Rydberg blockade on a 6-site fragment of the body-centred cubic lattice, at detuning Δ = 2

Among 6 atoms, the blockaded pairs are 1–3, 1–4, 1–5, 2–4, 2–5, 3–6, 4–6, 5–6. No such pair may be doubly excited. In units of half the Rabi frequency, H = −Σ σˣᵢ − Δk on the allowed configurations, where k counts excited atoms and Δ = 2. Bound the lowest energy E₀.

Bounds, including those on Hψ/ψ, ⟨k⟩ and the cliques' levels, are rounded outwards (lower ones down, upper ones up). Widths come from the printed bounds.

Keeping the blockade only inside the cliques {1,4}, {2,5}, {3,6} enlarges the space, which can only lower the energy. Each clique is then a superatom whose drive grows as √size, with lowest level −(2 + √(4 + 4×2))/2 > −2.733, so E₀ ≥ −3×2.733 = −8.199.

Off-diagonal elements are ≤ 0, so E₀ ≥ min Hψ/ψ for any ψ > 0 (Barta). The N(k) configurations with k excitations leave at most F(k) atoms free to be excited. Take ψ = 1.36ᵏ. Then Hψ/ψ (last column) is lowest for an excited set that leaves the most free:
k | N | such a set | its free atoms | F | −k/1.36 − 2k − 1.36F ≥
0 | 1 | {} | {1…6} | 6 | −8.16
1 | 6 | {2} | {1,3,6} | 3 | −6.82
2 | 7 | {1,2} | {6} | 1 | −6.84
3 | 2 | {1,2,6} | {} | 0 | −8.21
So this ψ gives E₀ ≥ −8.21. From above, ψ = 2.3ᵏ weights the rows by N×5.29ᵏ ≈ 1, 31.7, 196, 296. The unrounded weights give ⟨k⟩ ≥ 2.499, so E₀ ≤ −(2 + 2/2.3)⟨k⟩ ≤ −7.17.

Now let ψ be any function of k. Barta gives E₀ ≥ −7.42 if every ratio r(k) = ψ(k+1)/ψ(k) has F(k)r(k) ≤ 7.42 − 2k − k/r(k−1). Rounding each down:
  r(0) = 7.42/6 → 1.236
  r(1) = (7.42 − 2 − 1/1.236)/3 → 1.536
  r(2) = (7.42 − 4 − 2/1.536)/1 → 2.117
and finally 7.42 − 6 − 3/2.117 ≈ 0.0029 ≥ 0. This is a tridiagonal eigenproblem with squared off-diagonals (k+1)F(k) = 6, 6, 3. Rayleigh's upper bound replaces F(k) by its mean (k+1)N(k+1)/N(k), giving 6, 2²×7/6 ≈ 4.67, 3²×2/7 ≈ 2.57.

Barta's and Rayleigh's bounds, each optimized separately, with parameters counted after symmetry and widths relative to the 1.282707 that driving provably gains below −6:
  ψ(k), from the two tridiagonal eigenvalues (3 parameters): [−7.4178, −7.2037], 17%
  a factor per excited atom (2 parameters): [−8.1962, −7.2049], 77%
  × a function of k (4 parameters): [−7.4178, −7.2258], 15%
  × a factor per free atom (6 parameters): [−7.282709, −7.282707], <0.001%
  eigenvector (all 16 configurations): [−7.282708, −7.282707]

Eigenvectors also give E₀ ≥ −6.6695 at Δ = 1.75 and −7.9185 at 2.25. By concavity in Δ, the ground state's ⟨k⟩ lies between 4(7.282707 − 6.6695) = 2.452828 and 4(7.9185 − 7.282707) = 2.543172. So a measurement finds one of the 2 maximum independent sets with probability ≥ ⟨k⟩ − 2 ≥ 0.452828 (numerically 0.59).